Weighted clusters for the spin-1/2 ring-exchange model on the stacked square-hexagon-dodecagon lattice, J = (1, 1, 1, 1), K = 1

Spins 1/2 sit on the infinite stacked square-hexagon-dodecagon lattice (identical layers directly above each other). Its 3D cell has twelve sites (A1 to A12), and A10(−1,1,0) is A10 shifted by (−1,1,0) cells. Each cell's 30 bonds form four symmetry classes:
class 1, J₁ = 1: A1–A4, A2–A3, A5–A6, A7–A9, A8–A11, A10–A12 (in a layer, making dimers)
class 2, J₂ = 1: A1–A2, A3–A4, A5–A11, A6–A8, A7–A10, A9–A12 (in a layer, making dimers)
class 3, J₃ = 1: A1–A5, A2–A10(−1,1,0), A3–A8(0,1,0), A4–A9, A6–A7, A11–A12(−1,0,0) (in a layer, making dimers)
class 4, J₄ = 1: A1–A1(0,0,1), A2–A2(0,0,1), A3–A3(0,0,1), A4–A4(0,0,1), A5–A5(0,0,1), A6–A6(0,0,1), A7–A7(0,0,1), A8–A8(0,0,1), A9–A9(0,0,1), A10–A10(0,0,1), A11–A11(0,0,1), A12–A12(0,0,1) (between layers, making chains)
H = Σ J Sᵢ·Sⱼ + K Σ R counts each bond once, with K = 1 and ħ = 1. Each cell has a term R on the rings A1–A1(0,0,1)–A4(0,0,1)–A4, A2–A2(0,0,1)–A3(0,0,1)–A3, A5–A5(0,0,1)–A6(0,0,1)–A6, A7–A7(0,0,1)–A9(0,0,1)–A9, A8–A8(0,0,1)–A11(0,0,1)–A11 and A10–A10(0,0,1)–A12(0,0,1)–A12. It is the cyclic permutation of the four spins plus its inverse. Bound the ground-state energy per site, e.

Bounds are rounded outwards (lower ones down, upper ones up). Unless stated otherwise, gaps and percentages come from the printed numbers.

Let c₁, c₂, c₃, c₄ be the means of ⟨S·S⟩ over each class and r that of ⟨R⟩ over the rings. Then e = 0.5 c₁ + 0.5 c₂ + 0.5 c₃ + c₄ + 0.5 r. One bond has S·S = −3/4, 1/4 at total spin 0, 1, with levels −0.75, 0.25. R lies between −2 and 2. Term by term, e ≥ −(5/2) × 0.75 − (1/2) × 2 = −2.8750.

Any state bounds e from above. These repeat a unit along the given cell vectors, perhaps with commuting or disjoint gates on top, so that interval arithmetic can evaluate them on the infinite lattice.
optimized unit | repeated by | e ≤
24 unentangled spins | (1,0,0) (0,1,0) (0,0,2) | −0.625 + 10⁻⁶
one 16-site and one 8-site cluster | (1,0,0) (0,1,0) (0,0,2) | −0.8943
one 16-site and one 8-site cluster joined by five 4-site and two 2-site gates | (1,0,0) (0,1,0) (0,0,2) | −0.9466

For Anderson's cluster bound, spread one cell's total couplings, 6 for c₁, 6 for c₂, 6 for c₃, 12 for c₄ and 6 for r, over the matching terms in a cluster, to make an operator W. Averaged over its symmetry copies, ⟨W⟩ = 12e in the ground state, so e ≥ λ/12 for its lowest eigenvalue λ. The weights can be tuned, and other terms added with weights that cancel over equivalent places, since neither changes that average. These are five of 38 clusters tried with tuned weights, each the best trade-off of bound and simplicity in its size range, except III, picked as a weaker contrast:
I, a class-1 bond with its eight neighbours: A1, A4, A2, A3, A5, A9, A1(0,0,1), A1(0,0,−1), A4(0,0,1), A4(0,0,−1)
II, A1 with its five neighbours and six further sites: A1, A4, A5, A2, A3, A1(0,0,1), A1(0,0,−1), A9, A4(0,0,1), A4(0,0,−1), A5(0,0,1), A5(0,0,−1)
III, a hexagon with six of its 14 neighbours: A1, A2, A3, A3(0,0,1), A4(0,0,1), A1(0,0,1), A4, A2(0,0,1), A5, A8(0,1,1), A5(0,0,1), A8(0,1,0)
IV, a square with nine of its twelve neighbours: A1, A4, A4(0,0,1), A1(0,0,1), A1(0,0,−1), A4(0,0,−1), A1(0,0,2), A4(0,0,2), A2, A2(0,0,1), A3, A3(0,0,1), A5
V, a square with its twelve neighbours: A1, A4, A4(0,0,1), A1(0,0,1), A2, A3, A2(0,0,1), A3(0,0,1), A1(0,0,−1), A4(0,0,−1), A1(0,0,2), A4(0,0,2), A5, A9, A5(0,0,1), A9(0,0,1)

The table has certified lower bounds on e, with the number of free weights in brackets. The gap is from a row's best bound to the best trial state's energy, relative to 1.0716, that state's depth below the infinite-temperature energy 0.125.
cluster | sites | bonds by class | equal weights | tuned weights | added pair terms | added four-site terms | gap | seconds
I | 10 | 4+2+2+4 | −1.3795 | −1.3217 (2) | none free | none free | 35% | 0.3
II | 12 | 4+2+4+6 | −1.4656 | −1.3181 (7) | −1.3158 (21) | not run | 34% | 0.8
III | 12 | 4+4+4+6 | −1.6418 | −1.5190 (2) | −1.5156 (4) | −1.5130 (28) | 53% | 1
IV | 13 | 6+4+1+8 | −1.4601 | −1.2690 (18) | −1.2555 (58) | not run | 29% | 12
V | 16 | 6+4+4+10 | −1.4167 | −1.2174 (7) | −1.2128 (13) | not run | 25% | 23
On V, tuned weights close 42% of the gap from −1.4167 and added pair terms 0.98%. The 10 sites of I beat the 12 of III by 0.1913.

Number the sites of V from 1 to 16. Each row's terms share its weight evenly.
for | terms | equal weight | mean in a ground state of that W | tuned weight
c₁ | 1–2, 3–4 | 2 | −0.075 | 5.62
c₁ | 5–6, 7–8 | 2 | −0.249 | 0.3
c₁ | 9–10, 11–12 | 2 | −0.435 | 0.08
c₂ | 1–5, 2–6, 3–8, 4–7 | 6 | −0.073 | 6
c₃ | 1–13, 2–14, 3–16, 4–15 | 6 | −0.216 | 6
c₄ | 1–4, 2–3 | 2.4 | −0.199 | 6.62
c₄ | 1–9, 2–10, 3–12, 4–11 | 4.8 | −0.198 | 5.38
c₄ | 5–7, 6–8 | 2.4 | −0.243 | 0.08
c₄ | 13–15, 14–16 | 2.4 | −0.633 | −0.08
r | 1–4–3–2 | 1.5 | −1.268 | 2.79
r | 4–11–12–3, 9–1–2–10 | 3 | −1.798 | 3.05
r | 5–7–8–6 | 1.5 | −1.944 | 0.16
Equal weights let c₄ be −0.633 on 13–15 but −0.198 on the equivalent 1–9. Tuning gives these two terms the weights −0.040 and 1.3, and both means become −0.192 in a mixture of the tuned W's lowest states. For total Sᶻ = 2, 3, 4, 5, 6, W's lowest levels are −14.6113, −14.6113, −14.6113, −13.9459, −9.8012, and no other sector goes below the least of them. With these rounded weights, interval Cholesky factorization proves W ≥ −14.6114, so e ≥ −1.2177. The table's −1.2174 comes from a separate certificate, with the weights tuned to seven decimals.

That optimum still tells apart operators that the lattice makes equivalent. Added terms equalize the sets (a), (b) and (c) in turn, each the best of up to four tried, using four of the six further free weights.
set | added terms | mean just before its turn | weight
(a) | S·S on 1–16, 2–15, 3–13, 4–14 | 0.020 | 0.75
(a) | S·S on 9–14, 10–13, 11–16, 12–15 | −0.061 | −0.75
(b) | S·S on 1–3, 2–4 | 0.022 | −0.76
(b) | S·S on 1–10, 2–9, 3–11, 4–12 | 0.034 | 0.47
(b) | S·S on 5–8, 6–7 | 0.082 | 0.29
(c) | S·S on 1–7, 2–8, 3–6, 4–5 | 0.045 | 0.54
(c) | S·S on 5–9, 6–10, 7–11, 8–12 | 0.026 | −0.54
The twelve earlier weights are now 4.22, 0.77, 1.01, 6, 6, 4.62, 6.84, 0.55, −0.01, 2.66, 3.2, 0.14. With this rounding, W ≥ −14.5642, so e ≥ −1.2137, a gain of 0.004. With unrounded weights, the three steps bring 65%, 24% and 11% of the gain. The table's −1.2128 comes from a separate certificate, with all 13 free weights tuned to seven decimals.

The best lower bound is the table's entry for V with added pair terms, whose certificate isn't printed. So −1.2128 ≤ e ≤ −0.9466, which is 0.3216 to 0.5878 below the unentangled state's −0.625.
uncertified mean | optimum of cluster V | best trial state | difference × coefficient in e
c₁ | −0.1739 | −0.2463 | −0.0362
c₂ | −0.1512 | −0.2722 | −0.0605
c₃ | −0.1815 | −0.0408 | 0.0704
c₄ | −0.1948 | −0.0945 | 0.1003
r | −1.5292 | −1.1450 | 0.1921
The last column adds up to 0.2661, which differs from cluster V's gap of 0.2662 owing to rounding.

Retuning cluster IV, without added terms, at other values of K gives these bounds, beside some of its uncertified means:
K | e ≥ | r
0.25 | −0.8780 | −0.32
0.5 | −0.9499 | −0.87
0.75 | −1.0909 | −1.32
1.25 | −1.4621 | −1.58
1.5 | −1.6634 | −1.63
2 | −2.0800 | −1.69
Used as a trial state at another K, the original ground state has energy e + (0.5 r)(K − 1), which can't be below that row's bound. Since e ≤ −0.9466, K = 0.25 gives r ≤ (−0.8780 + 0.9466)/(−0.375) ≤ −0.182.